Order of two Bloch levels at R in a tetragonal lattice with space group P4/mmm

A particle in the infinite continuum has H = −∇² + V, with

V = −0.05 C₁ − 0.05 C₂
C₁ = cos z
C₂ = cos x cos z + cos y cos z

The coordinates are the phases bᵢ·r of the cell's reciprocal basis, so ∇² = ∂x² + ∂y² + 0.25∂z², with energies in units of ħ²b₁²/2m. Reciprocal vectors G = (h, j, l) have integer entries, and |G|² = h² + j² + 0.25l².

At Bloch vector k = (1/2, 0, 1/2), sector A is even under (x, y, z) → (−x, y, z), and odd under (−x, −y, −z) and (x, y, −z). Sector B is even under (−x, y, z), (x, −y, z) and (−x, −y, −z). Bound their lowest levels, E_A and E_B, and Δ = E_B − E_A.

Bounds are rounded outwards (lower ones down, upper ones up). Percentages and bounds on Δ come from the printed numbers.

Term by term, V ≥ v = −(0.05×1 + 0.05×2) = −0.15.

Sector A has symmetrized waves of kinetic energy 0.3125, 0.8125, 1.3125, …, of which nine are needed.

function | kinetic energy t | mean square
f₁ = cos(x/2) sin(z/2) | 0.3125 | 1/4
f₂ = cos(x/2) sin(3z/2) | 0.8125 | 1/4
f₃ = cos(x/2) cos y sin(z/2) | 1.3125 | 1/8
f₄ = cos(x/2) cos y sin(3z/2) | 1.8125 | 1/8
f₅ = cos(x/2) sin(5z/2) | 1.8125 | 1/4
f₆ = cos(3x/2) sin(z/2) | 2.3125 | 1/4
f₇ = cos(3x/2) sin(3z/2) | 2.8125 | 1/4
f₈ = cos(x/2) cos y sin(5z/2) | 2.8125 | 1/8
f₉ = cos(3x/2) sin(5z/2) | 3.8125 | 1/4

C₁f₁ = −(1/2) f₁ + (1/2) f₂
C₂f₁ = −(1/4) f₁ + (1/4) f₂ − (1/2) f₃ + (1/2) f₄ − (1/4) f₆ + (1/4) f₇
Vf₁ = 0.0375 f₁ − 0.0375 f₂ + 0.025 f₃ − 0.025 f₄ + 0.0125 f₆ − 0.0125 f₇
C₁f₂ = (1/2) f₁ + (1/2) f₅
C₂f₂ = (1/4) f₁ + (1/2) f₃ + (1/4) f₅ + (1/4) f₆ + (1/2) f₈ + (1/4) f₉
Vf₂ = −0.0375 f₁ − 0.025 f₃ − 0.0375 f₅ − 0.0125 f₆ − 0.025 f₈ − 0.0125 f₉

So f₁ has energy θ = 0.3125 + 0.0375 = 0.35, and squared couplings (after normalization) w₂ = 0.0375² = 9/6400, w₃ = 0.025²/2 = 0.0003125, w₄ = 0.025²/2 = 0.0003125, w₆ = 0.0125² = 1/6400 and w₇ = 0.0125² = 1/6400. Orthogonal to f₁ and f₂, H ≥ t + v ≥ 1.3125 − 0.15 = 1.1625. So E = 0.3462 is a lower bound if the Schur complement of H − E on f₁ and f₂ is nonnegative. Each other function lowers that by at most the product of its couplings over t + v − E, which leaves 1/4 × [[a, b], [b, c]], with
a = 0.0038 − 0.0003125/0.8163 − 0.0003125/1.3163 − (1/6400)/1.8163 − (1/6400)/2.3163 ≥ 0.00302
c = 0.4663 − 0.0003125/0.8163 − (9/6400)/1.3163 − (1/6400)/1.8163 − 0.0003125/2.3163 − (1/6400)/3.3163 ≥ 0.46458
|b| = |−0.0375 + 0.0003125/0.8163 + (1/6400)/1.8163| ≤ 0.03704
As a > 0 and ac ≥ b², E_A ≥ 0.3462. From above, f₁ + u f₂ has energy (0.35 − 0.075 u + 0.8125 u²)/(1 + u²), and u = 0.081 gives E_A ≤ 0.3470.

Sector B starts at t = 0.3125, 0.8125, 1.3125, …, of which nine are needed.

function | t | mean square
g₁ = cos(x/2) cos(z/2) | 0.3125 | 1/4
g₂ = cos(x/2) cos(3z/2) | 0.8125 | 1/4
g₃ = cos(x/2) cos y cos(z/2) | 1.3125 | 1/8
g₄ = cos(x/2) cos y cos(3z/2) | 1.8125 | 1/8
g₅ = cos(x/2) cos(5z/2) | 1.8125 | 1/4
g₆ = cos(3x/2) cos(z/2) | 2.3125 | 1/4
g₇ = cos(3x/2) cos(3z/2) | 2.8125 | 1/4
g₈ = cos(x/2) cos y cos(5z/2) | 2.8125 | 1/8
g₉ = cos(3x/2) cos(5z/2) | 3.8125 | 1/4

C₁g₁ = (1/2) g₁ + (1/2) g₂
C₂g₁ = (1/4) g₁ + (1/4) g₂ + (1/2) g₃ + (1/2) g₄ + (1/4) g₆ + (1/4) g₇
Vg₁ = −0.0375 g₁ − 0.0375 g₂ − 0.025 g₃ − 0.025 g₄ − 0.0125 g₆ − 0.0125 g₇
C₁g₂ = (1/2) g₁ + (1/2) g₅
C₂g₂ = (1/4) g₁ + (1/2) g₃ + (1/4) g₅ + (1/4) g₆ + (1/2) g₈ + (1/4) g₉
Vg₂ = −0.0375 g₁ − 0.025 g₃ − 0.0375 g₅ − 0.0125 g₆ − 0.025 g₈ − 0.0125 g₉

Here θ = 0.3125 − 0.0375 = 0.275, and w₂ = 0.0375² = 9/6400, w₃ = 0.025²/2 = 0.0003125, w₄ = 0.025²/2 = 0.0003125, w₆ = 0.0125² = 1/6400 and w₇ = 0.0125² = 1/6400. Keeping g₁ and g₂, with E = 0.2716 below 1.3125 − 0.15:
a = 0.0034 − 0.0003125/0.8909 − 0.0003125/1.3909 − (1/6400)/1.8909 − (1/6400)/2.3909 ≥ 0.00267
c = 0.5409 − 0.0003125/0.8909 − (9/6400)/1.3909 − (1/6400)/1.8909 − 0.0003125/2.3909 − (1/6400)/3.3909 ≥ 0.53927
|b| = |−0.0375 − 0.0003125/0.8909 − (1/6400)/1.8909| ≤ 0.03794
As a > 0 and ac ≥ b², E_B ≥ 0.2716. From above, g₁ + u g₂ has energy (0.275 − 0.075 u + 0.8125 u²)/(1 + u²), and u = 0.069 gives E_B ≤ 0.2724.

So far −0.0754 ≤ Δ ≤ −0.0738, which already puts B lower. Now let P project on a sector's n functions of least kinetic energy, listed above or not. Ritz's upper bound ignores the rest. Schur's lower bound keeps the couplings to them, but lowers V to −0.15 among them. Aronszajn's lowers W = V + 0.15 ≥ 0 to WP(PWP)⁻¹PW, and also bounds the second level, which Temple's inequality needs.

sector | n | Ritz (upper) | Schur | Aronszajn | Temple | (upper − best lower)/splitting | time
A | 1 | 0.3500 | 0.3448 | 0.3449 | 0.3427 | 6.8% | 4 ms
A | 3 | 0.34672 | 0.34634 | 0.34635 | 0.34545 | 0.50% | 4 ms
A | 8 | 0.34638365 | 0.34638307 | 0.34638307 | 0.34637959 | 0.00078% | 4 ms
B | 1 | 0.2750 | 0.2706 | 0.2708 | 0.2691 | 5.6% | 4 ms
B | 3 | 0.27205 | 0.27163 | 0.27163 | 0.27078 | 0.56% | 3 ms
B | 8 | 0.27166544 | 0.27166490 | 0.27166490 | 0.27166206 | 0.00072% | 4 ms

Hence −0.07471875 ≤ Δ ≤ −0.07471763, and B is lower. Among all the levels at this k (uncertified), E_A is band 4 and E_B is band 1.

First-order perturbation theory gives Δ = −0.075. Second order gives 0.35 − (9/6400)/0.5 − 0.0003125/1 − 0.0003125/1.5 − (1/6400)/2 − (1/6400)/2.5 ≈ 0.346526 for A, which is provably too high, by about 0.19% of |Δ|. For B it gives 0.275 − (9/6400)/0.5 − 0.0003125/1 − 0.0003125/1.5 − (1/6400)/2 − (1/6400)/2.5 ≈ 0.271526, which is provably too low, by about 0.19% of |Δ|.

Against E_A ≈ 0.3463831 (from a more precise calculation), at n = 3 the Ritz value, 0.3467174, is 0.0003343 too high and the Schur bound, 0.3463498, is 0.0000333 too low. The omitted part of the state has mean kinetic energy 2.0 and mean potential 0.0005 (uncertified), where the bound assumes −0.15. Giving every omitted function the least of their kinetic energies, 1.8125, makes the Schur bound 0.3462703, which multiplies its error by 3.4.